Effective mass along ∇x from the ground state's density, in a square lattice with plane group p4gm

In the infinite continuum, H = −∇² + (∇²√ρ)/√ρ has ground state √ρ, where

ρ = 1 + 0.5 C₁ + 0.35 C₂
C₁ = sin 2x sin y − sin x sin 2y
C₂ = cos 2x cos 2y

For small k along ∇x the lowest band is φ|k|². Bound φ = m/m*, which is also a mean-field condensate's superfluid fraction at this density.

Bounds are rounded outwards (lower ones down, upper ones up). Percentages come from the printed numbers.

For periodic u, the state √ρ exp(iκ(x + u)) has energy κ²J, where J = ⟨ρ|∇(x + u)|²⟩ is a mean over the cell. The best u is exact to order κ², so φ = min J. Subdividing the cell proves 0.25 ≤ ρ ≤ 1.85, so φ ≥ 0.25. By Cauchy–Schwarz, any conserved current also gives a lower bound. A uniform one gives φ ≥ 1/⟨1/ρ⟩ ≥ 0.80, and straight streamlines (Leggett) the mean of each line's harmonic mean, φ ≥ 0.80. At fixed x, ρ averages to 1, so no u(x) improves on φ ≤ 1.

Any u has a residual r = ∇·ρ∇(x + u), and correcting it would lower J by exactly ⟨r (−∇·ρ∇)⁻¹ r⟩. Replacing ρ there by its extremes puts the minimum between J − R/0.25 and J − R/1.85, where R = ⟨r (−∇²)⁻¹ r⟩. These 18 waves are needed, with −∇²f = tf:

wave | t | mean square
f₁ = cos 2x sin y | 5 | 1/4
f₂ = cos x sin 2y | 5 | 1/4
f₃ = sin 2x cos 2y | 8 | 1/4
f₄ = sin y | 1 | 1/2
f₅ = sin x cos y | 2 | 1/4
f₆ = sin 2x | 4 | 1/2
f₇ = sin 3y | 9 | 1/2
f₈ = sin 3x cos y | 10 | 1/4
f₉ = sin x cos 3y | 10 | 1/4
f₁₀ = sin 4x | 16 | 1/2
f₁₁ = cos 4x sin y | 17 | 1/4
f₁₂ = cos x sin 4y | 17 | 1/4
f₁₃ = sin 3x cos 3y | 18 | 1/4
f₁₄ = sin 4x cos 2y | 20 | 1/4
f₁₅ = sin 2x cos 4y | 20 | 1/4
f₁₆ = cos 4x sin 3y | 25 | 1/4
f₁₇ = cos 3x sin 4y | 25 | 1/4
f₁₈ = sin 4x cos 4y | 32 | 1/4

∇x·∇C₁ = 2 f₁ − f₂ and ∇x·∇C₂ = −2 f₃. So u = 0 has r = f₁ − 0.5 f₂ − 0.7 f₃ and R = 1²×(1/4)/5 + 0.5²×(1/4)/5 + 0.7²×(1/4)/8 ≈ 0.07781, giving 0.688 ≤ φ ≤ 0.958, which gains nothing from below. Next vary u in f₁, f₂ and f₃.

−∇·(C₁∇f₁) = (1/4) f₅ − (5/4) f₈ − (5/4) f₉ + 2 f₁₀ + (9/4) f₁₃ − (5/2) f₁₄
−∇·(C₂∇f₁) = (1/4) f₄ + (3/4) f₇ − (7/4) f₁₁ + (11/4) f₁₆
−∇·(C₁∇f₂) = (1/4) f₅ − (1/2) f₆ + (5/4) f₈ − (5/4) f₉ − (9/4) f₁₃ + (5/2) f₁₅
−∇·(C₂∇f₂) = (7/4) f₁₂ + (11/4) f₁₇
−∇·(C₁∇f₃) = −(1/2) f₄ + (3/2) f₇ + (5/2) f₁₁ − (5/2) f₁₂ − (7/2) f₁₆ + (7/2) f₁₇
−∇·(C₂∇f₃) = 2 f₁₀ + 4 f₁₈

With coefficients c₁, c₂ and c₃, J = 1 − 0.5 c₁ + 0.25 c₂ + 0.35 c₃ + 1.25 c₁² + 1.25 c₂² + 2 c₃². Near its minimum, u = 0.2 f₁ − 0.1 f₂ − 0.09 f₃ has J ≈ 0.9222 and
r = 0.02 f₃ − 0.04 f₄ − 0.0125 f₅ − 0.025 f₆ + 0.015 f₇ + 0.1875 f₈ + 0.0625 f₉ − 0.137 f₁₀ + 0.235 f₁₁ − 0.05125 f₁₂ − 0.3375 f₁₃ + 0.25 f₁₄ + 0.125 f₁₅ − 0.35 f₁₆ + 0.25375 f₁₇ + 0.126 f₁₈.
Then R ≈ 0.00789 (its largest parts being 20% from f₁₃, 16% from f₁₆ and 11% from f₈), so 0.890 ≤ φ ≤ 0.918. The best u has the symmetry of ∇x·∇ρ, and all such waves up to a cutoff give:

symmetrized waves in u | J ≤ | φ ≥ | φ ≤ | width/(1 − φ) | time
6 with t ≤ 8 | 0.922 | 0.892 | 0.918 | 29% | 2 ms
14 with t ≤ 17 | 0.919 | 0.898 | 0.917 | 22% | 0.9 ms
32 with t ≤ 40 | 0.9126 | 0.9102 | 0.9123 | 2.4% | 0.8 ms
71 with t ≤ 89 | 0.91177 | 0.91154 | 0.91174 | 0.23% | 1 ms
158 with t ≤ 200 | 0.9116889 | 0.9116835 | 0.9116882 | 0.0053% | 3 ms
351 with t ≤ 445 | 0.91168683 | 0.91168680 | 0.91168683 | 3.4×10⁻⁵% | 6 ms

So 1.09686787 ≤ m*/m ≤ 1.09686792. Second order in ρ − 1 gives 1 − 0.07781, which is provably too high, by about 12% of 1 − φ.

Changing the modulation gives:

ρ | second order | certified φ
1 + 0.25 C₁ + 0.175 C₂ | 0.9805 | [0.9800, 0.9801]
1 + 0.35 C₂ | 0.9847 | [0.9844, 0.9845]
1 + 0.5 C₁ | 0.9375 | [0.9311, 0.9312]